Charge transfer with three strictly correlated electrons on 7 sites of a diamond lattice

A finite lattice model has three electrons, at most one per site. With coordinates in units of 1/√3, the sites are A (4,0,0), B (3,1,1), C (1,3,1), D (2,0,2), E (0,2,2), F (4,2,2), G (1,1,3). The softened Coulomb pair energy 200/√(r² + 1) is rounded to w = 141, 104, 93, 79, 74, 67 at squared distances r² = 1, 8/3, 11/3, 16/3, 19/3, 8. For 0 ≤ x ≤ 0.8 the mean occupations are ρ = A 0.4, B x, C 0.1 + x, D 0.9 − x, E 0.3, F 0.5, G 0.8 − x. A plan is a mixture of configurations (lists of occupied sites) with these means, and V(x) is the least mean repulsion of any plan.

The pair energies are
    B   C   D   E   F   G
A 141  74 104  67 104  74
B     104 141  93 141 104
C          93 141  93 104
D             104 104 141
E                  79 141
F                      93

Lower bounds. For a potential u on the sites, let c be the least of repulsion minus summed u over the 35 configurations. Averaging over a plan gives V(x) ≥ c + Σ u_i ρ_i(x), a line of slope u_B + u_C − u_D − u_G. Each u below is optimal at the stated x, and a configuration that attains c is in brackets.
1. At x = 0, u = (0, 56, 19, 86, 49, 19, 100) has c = 252 − 119 = 133 (ACG) and Σuρ = 183.5 − 111x, so V ≥ 316.5 − 111x.
2. At x = 0.8, u = (7, 74, 51, 26, 26, 26, 0) has c = 319 − 132 = 187 (ABC) and Σuρ = 52.1 + 99x, so V ≥ 239.1 + 99x.
3. Lines 1 and 2 cross at x ≈ 0.37, where u = (10, 77, 3, 51, 0, 29, 25) has c = 319 − 112 = 207 (ABG) and Σuρ = 84.7 + 4x, so V ≥ 291.7 + 4x.
4. Lines 1 and 3 cross at x ≈ 0.22, where u = (10, 77, 3, 77, 0, 29, 51) has c = 319 − 138 = 181 (ABG) and Σuρ = 128.9 − 48x, so V ≥ 309.9 − 48x.
5. Lines 2 and 3 cross at x ≈ 0.55, where u = (32, 99, 25, 51, 0, 51, 25) has c = 319 − 156 = 163 (ABC) and Σuρ = 106.7 + 48x, so V ≥ 269.7 + 48x.
6. Lines 1 and 4 cross at x ≈ 0.10, where u = (3, 63, 3, 70, 0, 22, 51) has c = 271 − 76 = 195 (ACD) and Σuρ = 116.3 − 55x, so V ≥ 311.3 − 55x.
7. Lines 1 and 6 cross at x ≈ 0.09, where u = (0, 60, 19, 86, 45, 19, 96) has c = 252 − 115 = 137 (ACG) and Σuρ = 179.1 − 103x, so V ≥ 316.1 − 103x.

Upper bounds. At both ends, and wherever the highest line changes, a plan attains it:
x = 0: 0.3 ADG + 0.3 DFG + 0.2 DEF + 0.1 AEG + 0.1 CDG costs 0.3·319 + 0.3·338 + 0.2·287 + 0.1·282 + 0.1·338 = 316.5.
Lines 1 and 7, x = 0.4/8 = 0.05: 0.3 ADG + 0.25 DEF + 0.25 DFG + 0.1 ACG + 0.05 BEG + 0.05 CDG costs 0.3·319 + 0.25·287 + 0.25·338 + 0.1·252 + 0.05·338 + 0.05·338 = 310.95.
Lines 7 and 6, x = 4.8/48 = 0.1: 0.3 ADG + 0.3 DEF + 0.2 DFG + 0.1 ACG + 0.1 BCG costs 0.3·319 + 0.3·287 + 0.2·338 + 0.1·252 + 0.1·312 = 305.8.
Lines 6 and 4, x = 1.4/7 = 0.2: 0.3 DEF + 0.2 ADG + 0.2 BCG + 0.1 ACD + 0.1 AFG + 0.1 DFG costs 0.3·287 + 0.2·319 + 0.2·312 + 0.1·271 + 0.1·271 + 0.1·338 = 300.3.
Lines 4 and 3, x = 18.2/52 = 0.35: 0.3 DEF + 0.25 ACD + 0.2 BCG + 0.1 AFG + 0.1 BFG + 0.05 ABG costs 0.3·287 + 0.25·271 + 0.2·312 + 0.1·271 + 0.1·338 + 0.05·319 = 293.1.
Lines 3 and 5, x = 22/44 = 0.5: 0.3 ACD + 0.3 BEF + 0.2 BCG + 0.1 AFG + 0.1 CDF costs 0.3·271 + 0.3·313 + 0.2·312 + 0.1·271 + 0.1·290 = 293.7.
Lines 5 and 2, x = 30.6/51 = 0.6: 0.3 BEF + 0.2 ACD + 0.2 BCG + 0.1 ABC + 0.1 ACF + 0.1 CDF costs 0.3·313 + 0.2·271 + 0.2·312 + 0.1·319 + 0.1·271 + 0.1·290 = 298.5.
x = 0.8: 0.3 ABC + 0.2 BCE + 0.2 BCF + 0.1 ACF + 0.1 BEF + 0.1 CDF costs 0.3·319 + 0.2·338 + 0.2·338 + 0.1·271 + 0.1·313 + 0.1·290 = 318.3.
Mixing neighbouring plans attains it in between, so V is exact throughout. Its greatest sag below its end-to-end chord is 24.19, and relative to that the largest gap was 73% with 2 lines, 29% with 3, 9.8% with 4, 2.8% with 5 and 1.4% with 6.

At a kink two potentials are optimal, so their difference stops a combination of counts n from fluctuating:
x | slope | in every optimal plan
0.05 | −111 → −103 | n(B) − n(EG) = −1
0.1 | −103 → −55 | 48n(EG) + 19n(CD) = 67
0.2 | −55 → −48 | 2n(B) + n(ADF) = 2
0.35 | −48 → 4 | n(DG) = 1
0.5 | 4 → 48 | n(DEG) = 1
0.6 | 48 → 99 | n(CE) = 1
For any bias b between −48 and 4, V(x) − bx is least at x = 0.35.